Order of two Bloch levels at k = (1/2, 0) in an oblique lattice with plane group p2

A particle in the infinite continuum has H = −∇² + V, with

V = 0.5 C₁ + 0.5 C₂ − 0.5 C₃
C₁ = cos x
C₂ = cos y
C₃ = cos 2x

The coordinates are the phases bᵢ·r of the cell's reciprocal basis, so ∇² = ∂x² + 0.5∂x∂y + 2∂y², with energies in units of ħ²b₁²/2m. Reciprocal vectors G = (h, j) have integer entries, and |G|² = h² + 0.5hj + 2j².

At Bloch vector k = (1/2, 0), sector A is even under (x, y) → (−x, −y). Sector B is odd under (−x, −y). Bound their lowest levels, E_A and E_B, and Δ = E_B − E_A.

Bounds are rounded outwards (lower ones down, upper ones up). Percentages and bounds on Δ come from the printed numbers.

Term by term, V ≥ v = −(0.5×1 + 0.5×1 + 0.5×1) = −1.5.

Sector A has symmetrized waves of kinetic energy 0.25, 2, 2.25, …, of which nine are needed.

function | kinetic energy t | mean square
f₁ = cos(x/2) | 0.25 | 1/2
f₂ = cos(x/2 − y) | 2 | 1/2
f₃ = cos(3x/2) | 2.25 | 1/2
f₄ = cos(x/2 + y) | 2.5 | 1/2
f₅ = cos(3x/2 − y) | 3.5 | 1/2
f₆ = cos(3x/2 + y) | 5 | 1/2
f₇ = cos(5x/2) | 6.25 | 1/2
f₈ = cos(5x/2 − y) | 7 | 1/2
f₉ = cos(x/2 − 2y) | 7.75 | 1/2

C₁f₁ = (1/2) f₁ + (1/2) f₃
C₂f₁ = (1/2) f₂ + (1/2) f₄
C₃f₁ = (1/2) f₃ + (1/2) f₇
Vf₁ = 0.25 f₁ + 0.25 f₂ + 0.25 f₄ − 0.25 f₇
C₁f₂ = (1/2) f₄ + (1/2) f₅
C₂f₂ = (1/2) f₁ + (1/2) f₉
C₃f₂ = (1/2) f₆ + (1/2) f₈
Vf₂ = 0.25 f₁ + 0.25 f₄ + 0.25 f₅ − 0.25 f₆ − 0.25 f₈ + 0.25 f₉

So f₁ has energy θ = 0.25 + 0.25 = 0.5, and squared couplings (after normalization) w₂ = 0.25² = 0.0625, w₄ = 0.25² = 0.0625 and w₇ = 0.25² = 0.0625. Orthogonal to f₁ and f₂, H ≥ t + v ≥ 2.25 − 1.5 = 0.75. So E = 0.37 is a lower bound if the Schur complement of H − E on f₁ and f₂ is nonnegative. Each other function lowers that by at most the product of its couplings over t + v − E, which leaves 1/2 × [[a, b], [b, c]], with
a = 0.13 − 0.0625/0.63 − 0.0625/4.38 ≥ 0.0165
c = 1.63 − 0.0625/0.63 − 0.0625/1.63 − 0.0625/3.13 − 0.0625/5.13 − 0.0625/5.88 ≥ 1.4496
|b| = |0.25 − 0.0625/0.63| ≤ 0.1508
As a > 0 and ac ≥ b², E_A ≥ 0.37. From above, f₁ + u f₂ has energy (0.5 + 0.5 u + 2 u²)/(1 + u²), and u = −0.16 gives E_A ≤ 0.460.

Sector B starts at t = 0.25, 2, 2.25, …, of which eight are needed.

function | t | mean square
g₁ = sin(x/2) | 0.25 | 1/2
g₂ = sin(x/2 − y) | 2 | 1/2
g₃ = sin(3x/2) | 2.25 | 1/2
g₄ = sin(x/2 + y) | 2.5 | 1/2
g₅ = sin(3x/2 − y) | 3.5 | 1/2
g₆ = sin(3x/2 + y) | 5 | 1/2
g₇ = sin(5x/2) | 6.25 | 1/2
g₈ = sin(7x/2) | 12.25 | 1/2

C₁g₁ = −(1/2) g₁ + (1/2) g₃
C₂g₁ = (1/2) g₂ + (1/2) g₄
C₃g₁ = −(1/2) g₃ + (1/2) g₇
Vg₁ = −0.25 g₁ + 0.25 g₂ + 0.5 g₃ + 0.25 g₄ − 0.25 g₇
C₁g₃ = (1/2) g₁ + (1/2) g₇
C₂g₃ = (1/2) g₅ + (1/2) g₆
C₃g₃ = −(1/2) g₁ + (1/2) g₈
Vg₃ = 0.5 g₁ + 0.25 g₅ + 0.25 g₆ + 0.25 g₇ − 0.25 g₈

Here θ = 0.25 − 0.25 = 0, and w₂ = 0.25² = 0.0625, w₃ = 0.5² = 0.25, w₄ = 0.25² = 0.0625 and w₇ = 0.25² = 0.0625. Keeping g₁ and g₃, with E = −0.254 below 2 − 1.5:
a = 0.254 − 0.0625/0.754 − 0.0625/1.254 − 0.0625/5.004 ≥ 0.1087
c = 2.504 − 0.0625/2.254 − 0.0625/3.754 − 0.0625/5.004 − 0.0625/11.004 ≥ 2.4414
|b| = |0.5 + 0.0625/5.004| ≤ 0.5125
As a > 0 and ac ≥ b², E_B ≥ −0.254. From above, g₁ + u g₃ has energy (u + 2.25 u²)/(1 + u²), and u = −0.21 gives E_B ≤ −0.106.

So far −0.714 ≤ Δ ≤ −0.476, which already puts B lower. Now let P project on a sector's n functions of least kinetic energy, listed above or not. Ritz's upper bound ignores the rest. Schur's lower bound keeps the couplings to them, but lowers V to −1.5 among them. Aronszajn's lowers W = V + 1.5 ≥ 0 to WP(PWP)⁻¹PW, and also bounds the second level, which Temple's inequality needs.

sector | n | Ritz (upper) | Schur | Aronszajn | Temple | (upper − best lower)/splitting | time
A | 1 | 0.50 | 0.19 | 0.22 | −0.59 | 46% | 3 ms
A | 3 | 0.460 | 0.370 | 0.377 | 0.272 | 14% | 3 ms
A | 7 | 0.42765 | 0.42670 | 0.42673 | 0.42348 | 0.15% | 4 ms
A | 16 | 0.4269093 | 0.4269020 | 0.4269020 | 0.4268119 | 0.0012% | 4 ms
B | 1 | 0.00 | −0.36 | −0.30 | −0.82 | 49% | 3 ms
B | 3 | −0.134 | −0.220 | −0.209 | −0.276 | 12% | 3 ms
B | 7 | −0.1808 | −0.1823 | −0.1822 | −0.1862 | 0.23% | 3 ms
B | 16 | −0.182004 | −0.182018 | −0.182018 | −0.182124 | 0.0023% | 4 ms
B | 36 | −0.18201669 | −0.18201670 | −0.18201670 | −0.18201673 | 1.6×10⁻⁶% | 6 ms

Hence −0.60892600 ≤ Δ ≤ −0.60891869, and B is lower. Among all the levels at this k (uncertified), E_A is band 2 and E_B is band 1.

First-order perturbation theory gives Δ = −0.5. Second order gives 0.5 − 0.0625/1.75 − 0.0625/2.25 − 0.0625/6 ≈ 0.42609 for A, which is provably too low, by about 0.13% of |Δ|. For B it gives 0 − 0.0625/1.75 − 0.25/2 − 0.0625/2.25 − 0.0625/6 ≈ −0.19891, which is provably too low, by about 2.8% of |Δ|.

Against E_B ≈ −0.182017, at n = 7 the Ritz value, −0.180875, is 0.001142 too high and the Schur bound, −0.182226, is 0.000209 too low. The omitted part of the state has mean kinetic energy 8.8 and mean potential −0.2 (uncertified), where the bound assumes −1.5. Giving every omitted function the least of their kinetic energies, 7, makes the Schur bound −0.182756, which multiplies its error by 3.5.